Ground-state bootstrap of two coupled Kerr oscillators with one-photon driving

Bosonic modes a and b have, with no cut-off on the number of quanta,
  H = a†²a² − 3a†a − (a† + a) + b†²b² − 3b†b − (b† + b) − 0.5(a†b† + ab).
Bound its lowest eigenvalue E₀ on both sides.

Bounds, including derived ones, are rounded outwards (lower ones down, upper ones up). Widths and growth factors come from the printed numbers, and keep two significant digits.

Means are taken in a ground state, averaged over (a, b) → (b, a) and complex conjugation, so they are real. The equations of motion are
  [a, H] = 2a†a² − 3a − 0.5b† − 1
  [b, H] = 2b†b² − 0.5a† − 3b − 1
Stationarity, ⟨[O, H]⟩ = 0, gives
  O = a: 2⟨a†a²⟩ − 3⟨a⟩ − 0.5⟨b⟩ − 1 = 0
  O = a²: 4⟨a†a³⟩ − 4⟨a²⟩ − ⟨b†a⟩ − 2⟨a⟩ = 0
  O = ab: 2⟨a†a²b⟩ + 2⟨b†ab²⟩ − 0.5⟨a†a⟩ − 6⟨ab⟩ − 0.5⟨b†b⟩ − ⟨a⟩ − ⟨b⟩ − 0.5 = 0
  O = b: 2⟨b†b²⟩ − 0.5⟨a⟩ − 3⟨b⟩ − 1 = 0
No operator lowers the ground energy, so ⟨O†[H, O]⟩ ≥ 0:
  O = a: −2⟨a†²a²⟩ + 3⟨a†a⟩ + 0.5⟨ab⟩ + ⟨a⟩ ≥ 0
  O = a†: 2⟨a†²a²⟩ + ⟨a†a⟩ − 0.5⟨ab⟩ − ⟨a⟩ − 3 ≥ 0
  O = a†a: 0.5⟨ab⟩ + ⟨a⟩ ≥ 0
  O = a†b: 2⟨a†²b†a²b⟩ − 2⟨a†b†²ab²⟩ + 0.5⟨a†a²b⟩ + 4⟨a†b†ab⟩ − 0.5⟨b†ab²⟩ − 2⟨b†²b²⟩ + ⟨a†ab⟩ − ⟨b†ab⟩ + ⟨ab⟩ + ⟨b⟩ ≥ 0

For a short certificate, H equals −14.35 + v†Gv, where the positive pivots of G's Gaussian elimination show that it is a sum of squares:
  v = (b†b, a†a, b, a, b†, a†, 1), G = [1, 0, 0.434, 0.142, −0.434, −0.142, −2.45; 0, 1, 0.142, 0.434, −0.142, −0.434, −2.45; 0.434, 0.142, 0.562, −0.031, 0, −0.25, −1.81; 0.142, 0.434, −0.031, 0.562, −0.25, 0, −1.81; −0.434, −0.142, 0, −0.25, 0.338, 0.031, 1.244; −0.142, −0.434, −0.25, 0, 0.031, 0.338, 1.244; −2.45, −2.45, −1.81, −1.81, 1.244, 1.244, 13.674], pivots ≈ 1.0, 1.0, 0.35, 0.29, 0.0020, 6.5×10⁻⁴, 0.066
So E₀ ≥ −14.35.

By themselves, squares O†O with O above degree 2 add nothing, since their leading terms can't cancel. They count in the rows that impose both ⟨O†O⟩ ≥ 0 and ⟨O†[H, O]⟩ ≥ 0. The table has the least and greatest ⟨H⟩ that the constraints allow, for all O up to a degree, from exactly checked semidefinite duals. The width between them is relative to 2.35, the best upper bound's gain over the best coherent state, whose energy is about −11.677.

constraints | free moments | lower | upper | width | seconds
squares only | 21 | −14.046 | none | — | 0.03
both, degree 2 | 29 | −14.045 | −7.83 | 2.6 | 0.09
both, degree 3 | 66 | −14.02942 | −13.983 | 0.020 | 0.5
both, degree 4 | 123 | −14.02930868 | −14.029294 | 6.2×10⁻⁶ | 4
both, degree 5 | 204 | −14.02930865 | −14.02930864 | 4.3×10⁻⁹ | 51

A trial state with 30 oscillator states a mode gives E₀ ≤ −14.02930864. With constraints left out at degree 3, each bound's distance from the opposite end of the best interval, [−14.02930865, −14.02930864], grows by the factor in brackets:

restriction | lower | upper
O above degree 2 only annihilates | −14.0373 (×72) | −8.75 (×110)
O above degree 2 has at most one creation operator | −14.0348 (×49) | −10.63 (×73)
no O above degree 2 mixes modes | −14.0312 (×17) | −13.25 (×17)
⟨O†[H, O]⟩ ≥ 0 only to degree 2, stationarity kept | −14.0315 (×20) | −11.33 (×58)
⟨O†O⟩ only to degree 2 | −14.0381 (×79) | −13.78 (×5.4)

With ⟨H⟩ at most the trial state's energy, the constraints bound other means, beside uncertified values.

mean of | certified at degree 3 | an optimum with squares only
a†a | [2.44492, 2.44530] | 2.45
a†²a² | [4.2794, 4.2811] | 4.27
a† + a | [2.84396, 2.84451] | 2.84
a†² + a² | [2.92601, 2.92667] | 2.89
a†b + b†a | [3.7376, 3.7389] | 3.70
a†b† + ab | [4.4606, 4.4618] | 4.46
a†b†ab | [6.1624, 6.1643] | 6.17

The best coherent state, rounded to a = 1.4 and b = 1.4, gives E₀ ≤ −11.636. On the Fock states |2, 1⟩, |2, 2⟩, |2, 3⟩, |3, 2⟩, |3, 3⟩,
  H = [−7, −√2, 0, −0.5√6, 0; −√2, −8, −√3, −√3, −1.5; 0, −√3, −7, 0, −√3; −0.5√6, −√3, 0, −7, −√3; 0, −1.5, −√3, −√3, −6],
and the vector (0.47, 1, 0.58, 0.7, 0.64) gives E₀ ≤ −11.8. The ratio ⟨a†²a²⟩/⟨a†a⟩² is in [0.7156, 0.7162], so the number distribution is narrower than Poisson's. The variance of a + a† is in [0.7246, 0.7292], below the vacuum's 1. The covariance of a†a and b†b is positive, in [0.1829, 0.1867].